A sum of squares for a Heisenberg magnet on a tree of six sites

Site i has spin sᵢ and spin vector Sᵢ (ħ = 1). Enclose the lowest eigenvalue E₀ of
  (a) H = S₁·S₂ + S₂·S₃ + S₃·S₄ + S₃·S₅ + S₅·S₆, with all spins 1/2
  (b) H = −S₁·S₂ − S₂·S₃ + 2S₃·S₄ − S₃·S₅ − S₅·S₆, with all spins 1/2
  (c) H = 2S₁·S₂ + 3S₂·S₃ + 3S₃·S₄ + 3S₃·S₅ + 2S₅·S₆, with all spins 1/2

Bounds are rounded outwards (lower ones down, upper ones up). Percentages come from the rounded numbers as printed.

(a) The aim is to write the energy as a constant plus squares A†A, whose means cannot be negative. Write [i j] for 4Sᵢ·Sⱼ. For spins ½, [i j]² = 3 − 2[i j] and [i j][j k] + [j k][i j] = 2[i k]. H is unchanged by the site permutation (1 6)(2 5). Average the ground state over the group that this generates, and write ≃ between operators that then have equal means. Let K = 4H ≃ 2[1 2] + 2[2 3] + [3 4], and take
  A₁ = 7 + [2 3] + 2[3 4] + [3 5]
    A₁² = 67 + 12[2 3] + 20[3 4] + 12[3 5] + 4[2 4] + 2[2 5] + 4[4 5] ≃ 67 + 24[2 3] + 20[3 4] + 8[2 4] + 2[2 5]
  A₂ = 6 + 2[1 2] + [2 3]
    A₂² = 51 + 16[1 2] + 10[2 3] + 4[1 3]
  A₃ = 2[1 3] + [2 3]
    A₃² = 15 − 8[1 3] + 4[1 2] − 2[2 3]
Let W = 3A₁² + 8A₂² + 4A₃², and compare it with the energy term by term:
operator | coefficient in W | in 72K
[1 2] | 8·16 + 4·4 = 144 | 144
[2 3] | 3·24 + 8·10 + 4·(−2) = 144 | 144
[3 4] | 3·20 = 60 | 72
[2 4] | 3·8 = 24 | 0
[2 5] | 3·2 = 6 | 0
[1 3] | 8·4 + 4·(−8) = 0 | 0
1 | 3·67 + 8·51 + 4·15 = 669 | 0
So 72K ≃ W − 669 + 12[3 4] − 24[2 4] − 6[2 5]. As ⟨W⟩ ≥ 0 and each bracket is −3 or 1, 4E₀ ≥ (−669 − 36 − 24 − 6)/72 = −245/24 ≥ −10.2084.

For an upper bound, take 5a + 2b − 2c, where a = (1,2)(3,4)(5,6), b = (1,2)(3,5)(4,6), c = (1,4)(2,3)(5,6) are products of singlets (↑↓ − ↓↑)/√2. Between two of them, Sᵢ·Sⱼ is −3/4 or 3/4 times the overlap if their bonds link i to j in an odd or even number of steps, and otherwise 0. So
  ⟨a|H|a⟩ = (3/4)(−1 − 1 − 1) = −9/4
  ⟨a|b⟩ = 1/2, ⟨a|H|b⟩ = (3/8)(−1 − 1 − 1 − 1) = −3/2
  ⟨a|c⟩ = −1/2, ⟨a|H|c⟩ = (−3/8)(−1 − 1 − 1 − 1) = 3/2
  ⟨b|H|b⟩ = (3/4)(−1 − 1) = −3/2
  ⟨b|c⟩ = −1/4, ⟨b|H|c⟩ = (−3/16)(−1 − 1 − 1 − 1 − 1) = 15/16
  ⟨c|H|c⟩ = (3/4)(−1 − 1) = −3/2
and ⟨H⟩ = [25·(−9/4) + 20·(−3/2) − 20·(3/2) + 4·(−3/2) − 8·(15/16) + 4·(−3/2)]/[25 + 20·(1/2) − 20·(−1/2) + 4 − 8·(−1/4) + 4] = −543/220 ≤ −2.4681.

Hence −2.5521 ≤ E₀ ≤ −2.4681, a gap of 3.4% of the trial energy's depth below the spectrum's mean (at 0). Numerically (uncertified) E₀ ≈ −2.4747, so the lower bound has 92% of the slack.

(b) Average as before. Let K = 4H ≃ −2[1 2] − 2[2 3] + 2[3 4], and take
  A₁ = [2 4] + 8[3 5] + 4[4 5]
    A₁² = 243 − 2[2 4] + 16[2 4][3 5] + 8[2 5] − 128[3 5] + 64[3 4] − 32[4 5] ≃ 243 − 34[2 4] + 16[2 3][4 5] + 8[2 5] − 128[2 3] + 64[3 4]
  A₂ = 13 + [2 4] + 4[3 4] − 2[3 5]
    A₂² = 232 + 24[2 4] + 72[3 4] − 60[3 5] + 8[2 3] − 4[2 4][3 5] − 16[4 5] ≃ 232 + 8[2 4] + 72[3 4] − 52[2 3] − 4[2 3][4 5]
Let W = A₁² + 4A₂²:
operator | in W | in 180K
[1 2] | 0 | −360
[2 3] | −128 + 4·(−52) = −336 | −360
[3 4] | 64 + 4·72 = 352 | 360
[2 4] | −34 + 4·8 = −2 | 0
[2 3][4 5] | 16 + 4·(−4) = 0 | 0
[2 5] | 8 | 0
1 | 243 + 4·232 = 1171 | 0
So 180K ≃ W − 1171 − 360[1 2] − 24[2 3] + 8[3 4] + 2[2 4] − 8[2 5]. Thus 4E₀ ≥ (−1171 − 360 − 24 − 24 − 6 − 8)/180 = −8.85.

For an upper bound, take the state with
  the singlet S₃·S₄ = −3/4
  S₁ᶻ = S₂ᶻ = S₅ᶻ = S₆ᶻ = 1/2
A bond between separate factors of the state gives ⟨Sᵢᶻ⟩⟨Sⱼᶻ⟩. This gives ⟨H⟩ = −(1/2)·(1/2) + 2·(−3/4) − (1/2)·(1/2) = −2.

Hence −2.2125 ≤ E₀ ≤ −2, a gap of 11% of the trial energy's depth below the spectrum's mean (at 0). Numerically E₀ ≈ −2.1755, so the upper bound has 83% of the slack.

(c) Average as before. Let K = 4H ≃ 4[1 2] + 6[2 3] + 3[3 4], and take
  A₁ = 7 + [2 3] + 2[3 4] + [3 5]
    A₁² = 67 + 12[2 3] + 20[3 4] + 12[3 5] + 4[2 4] + 2[2 5] + 4[4 5] ≃ 67 + 24[2 3] + 20[3 4] + 8[2 4] + 2[2 5]
  A₂ = 6 + 2[1 2] + [1 4]
    A₂² = 51 + 16[1 2] + 10[1 4] + 4[2 4]
  A₃ = [3 5] + 2[3 6]
    A₃² = 15 − 2[3 5] + 4[5 6] − 8[3 6] ≃ 15 − 2[2 3] + 4[1 2] − 8[1 3]
  A₄ = 11 + 2[3 5] − [4 5] + 3[5 6]
    A₄² = 163 + 36[3 5] − 24[4 5] + 48[5 6] − 4[3 4] + 12[3 6] − 6[4 6] ≃ 163 + 36[2 3] − 24[2 4] + 48[1 2] − 4[3 4] + 12[1 3] − 6[1 4]
Let W = 13A₁² + 3A₂² + 7A₃² + 5A₄²:
operator | in W | in 80K
[1 2] | 3·16 + 7·4 + 5·48 = 316 | 320
[2 3] | 13·24 + 7·(−2) + 5·36 = 478 | 480
[3 4] | 13·20 + 5·(−4) = 240 | 240
[2 4] | 13·8 + 3·4 + 5·(−24) = −4 | 0
[2 5] | 13·2 = 26 | 0
[1 4] | 3·10 + 5·(−6) = 0 | 0
[1 3] | 7·(−8) + 5·12 = 4 | 0
1 | 13·67 + 3·51 + 7·15 + 5·163 = 1944 | 0
So 80K ≃ W − 1944 + 4[1 2] + 2[2 3] + 4[2 4] − 26[2 5] − 4[1 3]. Thus 4E₀ ≥ (−1944 − 12 − 6 − 12 − 26 − 4)/80 = −25.05.

For an upper bound, take 2a + b − c, where a = (1,2)(3,4)(5,6), b = (1,2)(3,5)(4,6), c = (1,4)(2,3)(5,6). Between two of them, Sᵢ·Sⱼ is −3/4 or 3/4 times the overlap if their bonds link i to j in an odd or even number of steps, and otherwise 0. So
  ⟨a|H|a⟩ = (3/4)(−2 − 3 − 2) = −21/4
  ⟨a|b⟩ = 1/2, ⟨a|H|b⟩ = (3/8)(−2 − 3 − 3 − 2) = −15/4
  ⟨a|c⟩ = −1/2, ⟨a|H|c⟩ = (−3/8)(−2 − 3 − 3 − 2) = 15/4
  ⟨b|H|b⟩ = (3/4)(−2 − 3) = −15/4
  ⟨b|c⟩ = −1/4, ⟨b|H|c⟩ = (−3/16)(−2 − 3 − 3 − 3 − 2) = 39/16
  ⟨c|H|c⟩ = (3/4)(−3 − 2) = −15/4
and ⟨H⟩ = [4·(−21/4) + 4·(−15/4) − 4·(15/4) − 15/4 − 2·(39/16) − 15/4]/[4 + 4·(1/2) − 4·(−1/2) + 1 − 2·(−1/4) + 1] = −169/28 ≤ −6.0357.

Hence −6.2625 ≤ E₀ ≤ −6.0357, a gap of 3.8% of the trial energy's depth below the spectrum's mean (at 0). Numerically E₀ ≈ −6.0748, so the lower bound has 83% of the slack.